The 5gγ level of ClNa²⁷⁺ at R = 2 bohr

An electron in ℝ³ has H = −½Δ − 17/r_A − 11/r_B in atomic units, with A and B fixed 2 apart. In ξ = (r_A+r_B)/2 and η = (r_B−r_A)/2, 5gγ has axial angular momentum m = 4, no node in ξ and no node in η. We enclose the 5gγ eigenvalue E.

Bounds are rounded outwards (lower ones down, upper ones up). Gaps and percentages come from the printed numbers, unless stated otherwise.

At R = 0 the level is the 5g state of charge 28, at −392/25. At large R, 5gγ becomes A's n = 5 parabolic state with n₁ = 0, n₂ = 0, at −289/50.

With E = −(1/2)p², 2r_Ar_B(H−E) splits into
X = −∂(ξ²−1)∂ + 16/(ξ²−1) + p²(ξ²−1) − 56ξ on ξ > 1 and Y = −∂(1−η²)∂ + 16/(1−η²) + p²(1−η²) − 12η on |η| < 1.
Let α be X's lowest eigenvalue, and β Y's lowest. Both grow with p, and they cancel at the p of 5gγ. So any p and λ with α ≥ λ ≥ −β prove E ≥ −(1/2)p², and the reverse inequalities prove the reverse.

For a lower bound take p = 4.62 and λ = −36.6, and put ν = 56/2p = 200/33 and x = 9.24(ξ−1). Expand in Laguerre functions, f = x² e^(−x/2) Σ cₖLₖ⁽⁴⁾(x), whose squared norms go as the binomials C(k+4,4). X is the diagonal 18.48(k+5/2) − ν(ν−1) − 56, plus D†D with D = x d/dx + x/2 − 167/33, minus 73.92/(x+18.48). D†D is a sum of squares that link neighbouring k. The last term is −4 plus more squares, since f²x/(x+18.48) is the minimum of (f−d)² + xd²/18.48 over a second series d with coefficients dₖ. Dropping the squares that reach k ≥ 3 can only lower X + 36.6. It leaves a diagonal tail ≥ 47.5 and this form, exact in the proof and rounded here:
−7.870c₀² + 53.05c₁² + 436.3c₂² + (3.061c₀ + 5c₁)² + 5(2.061c₁ + 6c₂)² + 4(c₀ − d₀)² + 20(c₁ − d₁)² + 60(c₂ − d₂)² + 1.082(d₀ − d₁)² + 6.494(d₁ − d₂)².
Gaussian elimination, here and below on the exact form, gives the pivots 5.08 (d₀), 2.35 (c₀), 27.0 (d₁), 11.9 (c₁), 63.9 (d₂), 326 (c₂). Each negative one counts an eigenvalue under λ, and with no negative pivot, α ≥ −36.6.

On series Σ (2l+1)uₗPₗ⁽⁴⁾(η) of associated Legendre functions, Y − 36.6 has the form Σ C(l+4,8)[(2l+1)(l²+l−48.6)uₗ² + 12(l+5)(uₗ−uₗ₊₁)² + 21.3444(l+5)(l+6)(uₗ−uₗ₊₂)²/(2l+3)]. Dropping the squares that reach l ≥ 10 leaves a tail ≥ 61.4 and this symmetric 6×6 band matrix:
l | diagonal | to l+1 | to l+2 | pivot
4 | 25.24 | −108 | −174.6 | 25.2
5 | 972.1 | −1080 | −1625 | 510
6 | 11786 | −5940 | −8452 | 4028
7 | 81958 | −23760 | −32318 | 42410
8 | 306343 | −77220 | – | 233260
9 | 1.122×10⁶ | – | – | 1.04×10⁶
With no negative pivot, β ≥ 36.6 and E ≥ −(1/2)(4.62)² ≥ −10.673.

For an upper bound keep every square, but set the coefficients with k ≥ 3 or l ≥ 10 to zero, which can only raise α and β. At p = 4.6, λ = −36.7 and ν = 140/23, X + 36.7 gives
−8.264c₀² + 50.68c₁² + 428.0c₂² + (3.087c₀ + 5c₁)² + 5(2.087c₁ + 6c₂)² + 15(1.087c₂)² + 4(c₀ − d₀)² + 20(c₁ − d₁)² + 60(c₂ − d₂)² + 1.087(d₀ − d₁)² + 6.522(d₁ − d₂)² + 22.83d₂²,
which is about −4.9 at (d₀, c₀, d₁, c₁, d₂, c₂) = (10, 13, −1, −2, 0, 0), so α < −36.7. Y − 36.7 gives Σ C(l+4,8)[(2l+1)(l²+l−48.7)uₗ² + 12(l+5)(uₗ−uₗ₊₁)² + 21.16(l+5)(l+6)(uₗ−uₗ₊₂)²/(2l+3)], which is about −827 at (u₄, u₅, u₆, u₇, u₈, u₉) = (200, 33, 7, 1, 0, 0). So β < 36.7 and E < −10.580.

Keeping N Laguerre and L Legendre terms, and tuning p, gives these bounds on E. The spreads are the distances between the two bounds on α, and on β, at the true p.
N | L | α spread | β spread | lower | upper | gap/(−E) | time
0 | 0 | – | – | −21.7 | none | – | 5 ms
2 | 2 | 0.6 | 22 | −17.3 | −10.4 | 65% | 7 ms
2 | 4 | 0.6 | 3 | −11.32 | −10.58 | 7.0% | 7 ms
3 | 6 | 0.004 | 0.02 | −10.6176 | −10.6143 | 0.031% | 7 ms
4 | 8 | 8×10⁻⁸ | 5×10⁻⁵ | −10.6145256 | −10.6145163 | 8.8×10⁻⁵% | 8 ms
4 | 10 | 8×10⁻⁸ | 9×10⁻⁸ | −10.614516561 | −10.614516529 | 3.0×10⁻⁷% | 9 ms
The first row, with no squares, solves 10p + 28/p − 784/p² = 52. With long cuts but one whole group of squares omitted, the bound is −16.2 without p²(1−η²) (53% too low), −12.4 without 12(1−η) (17% too low), −11.8 without D†D (11% too low) and −10.80 without the differences of the dₖ (1.7% too low).

Uncertified, the eigenfunctions of X and Y for 5gγ have ⟨ξ⟩ = 1.725, ⟨ξ²⟩ = 3.070, ⟨η⟩ = 0.334 and ⟨η²⟩ = 0.194. So ⟨1/r_A⟩ = (1.725 + 0.334)/(3.070 − 0.194) = 0.716, ⟨1/r_B⟩ = (1.725 − 0.334)/(3.070 − 0.194) = 0.484. Their unrounded values give ⟨−½Δ⟩ = 6.87 and, by the virial theorem, dE/dR = 1.9.

Going through the components of 5g, cuts that reach a gap of 0.01% before rounding give:
level | ξ, η nodes | p | N | L | E
5gσ | 0, 4 | 6.8 | 3 | 13 | [−23.293, −23.291]
5gπ | 0, 3 | 5.9 | 3 | 11 | [−17.273, −17.271]
5gδ | 0, 2 | 5.4 | 3 | 10 | [−14.417, −14.415]
5gφ | 0, 1 | 4.9 | 4 | 8 | [−11.865, −11.863]
5gγ | 0, 0 | 4.6 | 3 | 7 | [−10.616, −10.614]
This proves 5gσ < 5gπ < 5gδ < 5gφ < 5gγ.